Classical Heisenberg spins on the three-layer fcc(100) film, with J₁, J₁′, J₁″ and J₂″

The infinite three-layer fcc(100) film consists of the integer points (x, y, z) with x + y + z even and z = 0, 2 (type A) or 1 (type B), with metric R² = x² + y² + z². Each site has a classical unit vector S in three dimensions, and H = Σ J Sᵢ·Sⱼ, counting each pair once, with couplings labelled by symmetry class.

class | R² | example | pairs per site
1 | 2 | (0,0,0) to (1,0,1), A–B | 8/3
1′ | 2 | (0,0,0) to (1,1,0), A–A | 4/3
1″ | 2 | (1,0,1) to (0,1,1), B–B | 2/3
2″ | 4 | (0,0,0) to (0,0,2), A–A, Δz = ±2 | 1/3

Bound the ground-state energy per site, E₀, for (J₁, J₁′, J₁″, J₂″) = (3, 1, 3, 2), (−4, 3, 3, 1), (−10, 4, 4, 1) and (3, −3, −2, 2).

The Luttinger–Tisza method relaxes |S| = 1 on every site to ⟨|S|²⟩ = 1 on average. The energy is then a quadratic form in Fourier modes, so E₀ ≥ min λ(k), where λ is the lowest eigenvalue of Λ = ½ Σ J e^(ik·r), summed over the separations r from one sublattice to another. Here k·r = ux + vy, and the sublattices are those of (0,0,0), (0,0,2) and (1,0,1). The nonzero upper entries are
Λ₁₁ = Λ₂₂ = 2J₁′ cos u cos v
Λ₁₂ = (1/2)J₂″
Λ₁₃ = Λ₂₃ = J₁(cos u + cos v)
Λ₃₃ = 2J₁″ cos u cos v

Symmetric points of the zone, with some exact eigenvalues, are:
k₁ = (0°, 0°): (4J₁′ − J₂″)/2, and two more
k₂ = (180°, 0°): (−4J₁′ − J₂″)/2, −2J₁″, (J₂″ − 4J₁′)/2
k₃ = (90°, 90°): −J₂″/2, 0, J₂″/2

For (3, 1, 3, 2), in terms of each class's mean C = ⟨Sᵢ·Sⱼ⟩, the energy per site is E = 8C₁ + (4/3)C₁′ + 2C₁″ + (2/3)C₂″ ≥ −12. A squared sum of the spins a, b, c, … of a cluster is never negative, and averaging it over the cluster's symmetry images constrains these means. Brackets give the classes of its pairs.
On the tetrahedron a (0,0,0), b (1,0,1), c (0,1,1), d (0,0,2) [ab, ac, bd, cd in class 1; bc in 1″; ad in 2″], ⟨|a + b + c + d|²⟩ = 4 + 8C₁ + 2C₁″ + 2C₂″, so L₁ = 2 + 4C₁ + C₁″ + C₂″ ≥ 0.
On the regular tetrahedron a (0,0,0), b (1,1,0), c (1,0,1), d (0,1,1) [ac, ad, bc, bd in 1; ab in 1′; cd in 1″], ⟨|a + b + c + d|²⟩ = 4 + 8C₁ + 2C₁′ + 2C₁″, so L₂ = 2 + 4C₁ + C₁′ + C₁″ ≥ 0. So E + 4 = (2/3)L₁ + (4/3)L₂ ≥ 0.
In floating point, λ = −4.1168, −6, −1 at the symmetric points. The least found is −6, at k₂. That is weaker than the bound so far. The eigenvector at (180°, 0°) would need |S|² = (0, 0, 3) on the sublattices.
Lyons and Kaplan fix ⟨|S|²⟩ on each type of site, so a shift of Λ’s diagonal that sums to zero costs unit spins nothing. Adding −1 on A and 2 on B lifts the least λ to −4, at k₁ and k₂.
Collinear spins at azimuth k·r + φ on the site at r (one φ for each sublattice), with k = (0°, 0°), φ = (0°, 0°, 180°), all at polar angle 90° (as whenever none is given), have C = (−1, 1, 1, 1) and E = −4. So E₀ = −4. Relative to the size of the upper bound, the gaps were 200% (bonds) and 0 (squares).

For (−4, 3, 3, 1), E = −(32/3)C₁ + 4C₁′ + 2C₁″ + (1/3)C₂″ ≥ −17.
On the sites of L₂, ⟨|a + b − c − d|²⟩ = 4 − 8C₁ + 2C₁′ + 2C₁″, so L₃ = 2 − 4C₁ + C₁′ + C₁″ ≥ 0.
On the sites of L₂, ⟨|2a + 2b − c − d|²⟩ = 10 − 16C₁ + 8C₁′ + 2C₁″, so L₄ = 5 − 8C₁ + 4C₁′ + C₁″ ≥ 0. So E + 19/3 = (4/3)L₃ + (2/3)L₄ + (1/3)(1 + C₂″) ≥ 0.
Here λ = −5.0665, −13/2, −1/2 at the symmetric points. The least found is −13/2, at k₂. That is weaker than the bound so far. The eigenvector at (180°, 0°) would need |S|² = (3/2, 3/2, 0) on the sublattices.
Adding 1/6 on A and −1/3 on B lifts the least λ to −19/3, at k₂.
Collinear spins with k = (180°, 0°), φ = (0°, 180°, 180°) have C = (0, −1, −1, −1) and E = −19/3. So E₀ = −19/3. The gaps were 168% (bonds) and 0 (squares).

For (−10, 4, 4, 1), E = −(80/3)C₁ + (16/3)C₁′ + (8/3)C₁″ + (1/3)C₂″ ≥ −35.
On (0,0,0), (1,0,1), (0,0,2) [ab, bc in 1; ac in 2″], ⟨|a − 2b + c|²⟩ = 6 − 8C₁ + 2C₂″, so L₅ = 3 − 4C₁ + C₂″ ≥ 0. So E + 55/3 = (16/3)L₃ + (1/3)L₅ + 4(1 − C₁) + (8/3)(1 − C₁″) ≥ 0.
Here λ = −20.0354, −17/2, −1/2 at the symmetric points. The least found is −20.0354, at k₁. That is weaker than the bound so far. The eigenvector at (0°, 0°) would need |S|² in about the ratio 0.49 : 0.49 : 1 on the sublattices.
Adding −41/6 on A and 41/3 on B lifts the least λ to −55/3, at k₁.
Collinear spins with k = (0°, 0°), φ = (0°, 0°, 0°) have C = (1, 1, 1, 1) and E = −55/3. So E₀ = −55/3. The gaps were 91% (bonds) and 0 (squares).

For (3, −3, −2, 2), E = 8C₁ − 4C₁′ − (4/3)C₁″ + (2/3)C₂″ ≥ −14. Better, E + 38/3 = (2/3)L₁ + (16/3)(1 + C₁) + 4(1 − C₁′) + 2(1 − C₁″) ≥ 0.
Here λ = −13, 4, −1 at the symmetric points. The least found is −13, at k₁. That is weaker than the bound so far. The eigenvector at (0°, 0°) would need |S|² = (0.794, 0.794, 1.412) on the sublattices.
Adding −5/3 on A and 10/3 on B lifts the least λ to −38/3, at k₁.
Collinear spins with k = (0°, 0°), φ = (0°, 0°, 180°) have C = (−1, 1, 1, 1) and E = −38/3. So E₀ = −38/3. The gaps were 11% (bonds) and 0 (squares).